H₅⁴⁺ as a twisted bow tie: a lower bound from the local energy, built term by term

An electron moves around these fixed nuclei, with positions (x, y, z) in bohr:
  1: charge 1 at (0, 0, 0)
  2: charge 1 at (1.44, 0, 3.13)
  3: charge 1 at (−1.44, 0, 3.13)
  4: charge 1 at (0, 1.44, −3.13)
  5: charge 1 at (0, −1.44, −3.13)
E is the ground-state energy. In atomic units, without the constant repulsion between the nuclei, H = −∇²/2 + V, where V is the sum over the nuclei of −(charge)/(distance from the nucleus). Write Δ for ∇².
A variational calculation with many Gaussians gives E ≈ −1.7017 (computed). The task is to prove a lower bound without a basis set.

Terms that are alike share a coefficient, and are written as sums:
  Σ is over all the nuclei
  Σ_A is over nucleus 1
  Σ_B is over nuclei 2, 3, 4 and 5
  Σ_K is over the pairs (2, 3) and (4, 5), 2.9 apart
  Σ_L is over the pairs (1, 2), (1, 3), (1, 4) and (1, 5), 3.4 apart
  Σ_T is over the triples (1, 2, 3) and (1, 4, 5)
Inside a sum, a, b and d are the electron's distances from the first, second and third nucleus. So |∇a| = 1 and Δa = 2/a, and c = ∇a·∇b is the cosine of the angle between the directions to the two nuclei. Also r² = x² + y² + z².

The local energy of φ = exp(−S) is
  W = Hφ/φ = V + ΔS/2 − |∇S|²/2.
For any state ψ, integration by parts gives ⟨ψ|H − W|ψ⟩ = ∫|∇ψ − ψ∇φ/φ|²/2 ≥ 0, so E ≥ inf W (Barta's inequality). Here S must be finite inside the region. It may have cusps, but no kink across a surface, which would add a delta function to W. W is concave in the coefficients of S, so optimizing them is a convex problem with one constraint for each configuration, and only a few constraints are active. Adding a multiple of f to S changes W at the rate Δf/2 − ∇S·∇f. It can raise the best bound by at most its coefficient times the sum of these rates, weighted by the active constraints' Lagrange multipliers. Limits are for ε → 0⁺. Where W diverges, the constraint is that its leading coefficient is not negative, and the rates are those of that coefficient. The rates use the printed coefficients. Multipliers and optimized values are only computed. The multipliers add up to 1, apart from those where W diverges, and negligible ones are left out. “Proved” means that W ≥ the bound was verified for all configurations by interval arithmetic on boxes, with 1/r as a coordinate far away, and with each pole bounded through its coefficient. Proved bounds are rounded down, and the gaps and their percentages come from the bounds and E as printed.

Start with S = α Σ_A(a) + β Σ_B(a), a product of orbitals on all the nuclei. W's poles at the nuclei must not be negative, so α ≥ 1 and β ≥ 1. But far away all the ∇a are parallel, so |∇S|² tends to at least 25, and the best bound is only −25/2. S needs each cusp only near its own nucleus.

Each new term comes from a scan of simple ones, with additive constants sized from the variational calculation. Every candidate in turn is added, with all the coefficients roughly optimized, and one is picked by how close its bound comes to the computed E, with a penalty for a long formula. The other candidates shown are sampled afterwards, favouring those that gain, but leaving out any that beat it or nearly tie. Pairs of the candidates shown are tried too, though some may be skipped. A pair is kept only if it looks clearly better than those tried that include the term picked and have no tiny coefficient. The search also tries dropping a term that it added earlier, or changing any additive constant in it. These tries are reported only when they are adopted.

Round 1. About 140 candidates are tried for a term γf, including these:
  f = Σ_T(1/(a + b + d)).
  f = Σ_L(ab/(1 + a + b)), Δf = Σ_L(2a/(b(1 + a + b)) + 2b/(a(1 + a + b)) + 2c/(1 + a + b) − 2a(2 + c)/(1 + a + b)² − 2b(2 + c)/(1 + a + b)² + 4ab(1 + c)/(1 + a + b)³).
  f = ln(0.5 Σ_A(exp(−0.8a)) + Σ_B(exp(−0.8a))).
  f = ln(2 Σ_A(exp(−0.8a)) + Σ_B(exp(−0.8a))).
  f = Σ_K(ab/(a + b)), Δf = Σ_K(2a/(b(a + b)) + 2b/(a(a + b)) + 2c/(a + b) − 2a(2 + c)/(a + b)² − 2b(2 + c)/(a + b)² + 4ab(1 + c)/(a + b)³).
  f = z²/(5 + r²), Δf = 2/(5 + r²) − 14z²/(5 + r²)² + 8r²z²/(5 + r²)³.
With all the coefficients optimized again:
  f | best γ | bound
  Σ_T(1/(a + b + d)) | −60 | −3.876
  Σ_L(ab/(1 + a + b)) | 1.1 | −2.059
  ln(0.5 Σ_A(exp(−0.8a)) + Σ_B(exp(−0.8a))) | −1.4 | −1.874
  ln(2 Σ_A(exp(−0.8a)) + Σ_B(exp(−0.8a))) | −1.5 | −1.739
  Σ_K(ab/(a + b)) | 1.8 | −3.052
  z²/(5 + r²) | no gain (meaning under about 1% of what is left to gain)
Keep ln(2 Σ_A(exp(−0.8a)) + Σ_B(exp(−0.8a))), so that S = α Σ_A(a) + β Σ_B(a) + γ ln(2 Σ_A(exp(−0.8a)) + Σ_B(exp(−0.8a))).
With γ = −1.45, β = 0.09 and α = −0.027, E ≥ −1.739 is proved, which leaves a gap of 0.037 to the computed E.
At the optimum, the active constraints are:
  (1) (0, 0.88, 0.14), 0.89 from nucleus 1: multiplier 0.92
  (2) (0, 1.6, −3.6), 0.50 from nucleus 4: multiplier 0.08

Round 2. About 130 candidates are tried for a term δf, including these:
  f = ln(Σ(exp(−a))), for which, with m for the sum, ∇m = Σ((−exp(−a))∇a), Δm = Σ((1 − 2/a) exp(−a)) and Δf = Δm/m − |∇m|²/m².
  f = ln(Σ(exp(−0.8a))), for which, with m for the sum, ∇m = Σ((−0.8 exp(−0.8a))∇a), Δm = Σ((0.64 − 1.6/a) exp(−0.8a)) and Δf = Δm/m − |∇m|²/m².
  f = 1/Σ(a), for which, with m for the sum, ∇m = Σ((1)∇a), Δm = Σ(2/a) and Δf = 2|∇m|²/m³ − Δm/m².
  f = Σ_K((a − b)⁴), Δf = Σ_K(8(a − b)³/a − 8(a − b)³/b + 24(1 − c)(a − b)²).
With all the coefficients optimized again:
  f | rates at (1), (2) | weighted sum | best δ | bound
  ln(Σ(exp(−a))) | 0.071, −0.47 | 0.028 | 0.40 | −1.728
  ln(Σ(exp(−0.8a))) | 0.072, −0.30 | 0.042 | 0.18 | −1.733
  1/Σ(a) | −0.00015, 0.0091 | 0.00059 | 4.3 | −1.737
  Σ_K((a − b)⁴) | 0.64, −33 | −2.1 | no gain
Keep ln(Σ(exp(−a))), so that S = α Σ_A(a) + β Σ_B(a) + γ ln(2 Σ_A(exp(−0.8a)) + Σ_B(exp(−0.8a))) + δ ln(Σ(exp(−a))).
With δ = 0.4, γ = −2.05, β = 0.096 and α = −0.1, E ≥ −1.729 is proved, which leaves a gap of 0.027.
At the optimum, the active constraints are:
  (1) (0, 0.83, 2.1), 2.0 from nuclei 2 and 3: multiplier 0.7
  (2) (1, 0, −0.1), 1.0 from nucleus 1: multiplier 0.18
  (3) (0, 1.8, −3.8), 0.76 from nucleus 4: multiplier 0.12
  (4) (ε, 0, 0), on nucleus 1: εW → α − 0.71γ − 0.887δ − 1 (to three digits), multiplier 0.15

Round 3. About 130 candidates are tried for a term ηf, including these:
  f = Σ_B(√(2 + a²)), Δf = Σ_B(3/√(2 + a²) − a²/((2 + a²)√(2 + a²))).
  f = ln(1.5 Σ_A(exp(−0.5a)) + Σ_B(exp(−0.5a))).
  f = Σ_B(a²/(1 + a)), Δf = Σ_B(6/(1 + a) − 6a/(1 + a)² + 2a²/(1 + a)³).
One more from the sample is left out, because its weighted sum of rates is unreliable.
With all the coefficients optimized again:
  f | rates at (1), (2), (3), (4) | weighted sum | best η | bound
  Σ_B(√(2 + a²)) | 0.54, 0.094, −2.8, 0 | 0.059 | 0.091 | −1.7231
  ln(1.5 Σ_A(exp(−0.5a)) + Σ_B(exp(−0.5a))) | −0.0023, 0.073, 0.24, −0.34 | −0.011 | −0.12 | −1.7264
  Σ_B(a²/(1 + a)) | 0.53, 0.070, −2.9, 0 | 0.036 | 0.071 | −1.7252
Keep Σ_B(√(2 + a²)), so that S = α Σ_A(a) + β Σ_B(a) + γ ln(2 Σ_A(exp(−0.8a)) + Σ_B(exp(−0.8a))) + δ ln(Σ(exp(−a))) + η Σ_B(√(2 + a²)).
With η = 0.09, δ = 0.5, γ = −2.224, β = 0.022 and α = −0.135, E ≥ −1.724 is proved, which leaves a gap of 0.022.
At the optimum, the active constraints are:
  (1) (1.1, 0, −2.1), 2.1 from nuclei 4 and 5: multiplier 0.72
  (2) (0, 1.2, 0.2), 1.2 from nucleus 1: multiplier 0.25
  (3) (1.6, 0, 3.3), 0.23 from nucleus 2: multiplier 0.03
  (4) (ε, 0, 0), on nucleus 1: εW → α − 0.71γ − 0.887δ − 1 (to three digits), multiplier 0.21

Round 4. About 120 candidates are tried for a term ζf, including these:
  f = ln(2 Σ_A(exp(−1.2a)) + Σ_B(exp(−1.2a))).
  f = Σ_K(1/(2 + ab)), Δf = Σ_K(−2a/(b(2 + ab)²) − 2b/(a(2 + ab)²) − 2c/(2 + ab)² + 2a²/(2 + ab)³ + 2b²/(2 + ab)³ + 4abc/(2 + ab)³).
  f = 1/Σ(1/(0.5 + a)), for which, with m for the sum, ∇m = Σ((−1/(0.5 + a)²)∇a), Δm = Σ(2/(0.5 + a)³ − 2/(a(0.5 + a)²)) and Δf = 2|∇m|²/m³ − Δm/m².
  f = ln(Σ(1/(3 + a²))), for which, with m for the sum, ∇m = Σ((−2a/(3 + a²)²)∇a), Δm = Σ(8a²/(3 + a²)³ − 6/(3 + a²)²) and Δf = Δm/m − |∇m|²/m².
  f = ln(1.5 Σ_A(exp(−1.2a)) + Σ_B(exp(−1.2a))).
With all the coefficients optimized again:
  f | rates at (1), (2), (3), (4) | weighted sum | best ζ | bound
  ln(2 Σ_A(exp(−1.2a)) + Σ_B(exp(−1.2a))) | 0.439, 0.377, −3.15, −1.16 | 0.072 | 0.027 | −1.7216
  Σ_K(1/(2 + ab)) | 0.012, 0.022, −0.74, 0 | −0.0081 | −0.20 | −1.7215
  1/Σ(1/(0.5 + a)) | −0.041, −0.099, 0.96, 0.44 | 0.067 | 0.061 | −1.7198
  ln(Σ(1/(3 + a²))) | 0.082, 0.12, −0.32, 0 | 0.079 | 0.053 | −1.7194
  ln(1.5 Σ_A(exp(−1.2a)) + Σ_B(exp(−1.2a))) | 0.408, 0.397, −3.19, −1.15 | 0.056 | 0.026 | −1.7218
Keep ln(Σ(1/(3 + a²))), so that S = α Σ_A(a) + β Σ_B(a) + γ ln(2 Σ_A(exp(−0.8a)) + Σ_B(exp(−0.8a))) + δ ln(Σ(exp(−a))) + η Σ_B(√(2 + a²)) + ζ ln(Σ(1/(3 + a²))).
With ζ = 0.05, η = 0.13, δ = 0.53, γ = −2.31, β = −0.006 and α = −0.169, E ≥ −1.7198 is proved, which leaves a gap of 0.018.
At the optimum, the active constraints are:
  (1) (0, 0.83, 0.07), 0.83 from nucleus 1: multiplier 0.5
  (2) (0.78, 0.53, −2.1), 1.6 from nucleus 4: multiplier 0.4
  (3) (2.1, 0, 4.2), 1.3 from nucleus 2: multiplier 0.1
  (4) (1.44 + ε, 0, 3.13), on nucleus 2: εW → β − 0.647γ − 0.917δ − 1 (to three digits), multiplier 0.07
  (5) (ε, 0, 0), on nucleus 1: εW → α − 0.71γ − 0.887δ − 1 (to three digits), multiplier 0.04

Round 5. About 120 candidates are tried for a term κf, including these:
  f = Σ_K((a − b)²/(a + b)²), Δf = Σ_K(4(a − b)/(a(a + b)²) − 4(a − b)/(b(a + b)²) + 4(1 − c)/(a + b)² − 4(a − b)²/(a(a + b)³) − 4(a − b)²/(b(a + b)³) + 12(1 + c)(a − b)²/(a + b)⁴).
  f = Σ_L(1/(0.5 + ab)), Δf = Σ_L(−2a/(b(0.5 + ab)²) − 2b/(a(0.5 + ab)²) − 2c/(0.5 + ab)² + 2a²/(0.5 + ab)³ + 2b²/(0.5 + ab)³ + 4abc/(0.5 + ab)³).
  f = Σ_T(abd/(a + b + d)³).
  f = Σ_T(abd/(a + b + d)²).
With all the coefficients optimized again:
  f | rates at (1), (2), (3), (4), (5) | weighted sum | best κ | bound
  Σ_K((a − b)²/(a + b)²) | 0.0062, 0.097, 0.24, −1.4, 0 | −0.032 | no gain
  Σ_L(1/(0.5 + ab)) | 1.1, 0.081, 0.29, −14, −55 | −2.6 | no gain
  Σ_T(abd/(a + b + d)³) | −0.0099, −0.0090, −0.010, 0.039, 0.073 | −0.0039 | −1.8 | −1.7152
  Σ_T(abd/(a + b + d)²) | −0.033, −0.029, −0.28, 0.25, 0.50 | −0.019 | −0.19 | −1.7170
Keep Σ_T(abd/(a + b + d)³), so that S = α Σ_A(a) + β Σ_B(a) + γ ln(2 Σ_A(exp(−0.8a)) + Σ_B(exp(−0.8a))) + δ ln(Σ(exp(−a))) + η Σ_B(√(2 + a²)) + ζ ln(Σ(1/(3 + a²))) + κ Σ_T(abd/(a + b + d)³).
With κ = −2, ζ = 0.27, η = 0.14, δ = 0.26, γ = −2.09, β = −0.0294 and α = −0.1075, E ≥ −1.7156 is proved, which leaves a gap of 0.014.

In all, S = −0.1075 Σ_A(a) − 0.0294 Σ_B(a) − 2.09 ln(2 Σ_A(exp(−0.8a)) + Σ_B(exp(−0.8a))) + 0.26 ln(Σ(exp(−a))) + 0.14 Σ_B(√(2 + a²)) + 0.27 ln(Σ(1/(3 + a²))) − 2 Σ_T(abd/(a + b + d)³)
gives E ≥ −1.7156. The gap is 0.82% of the binding energy, −E.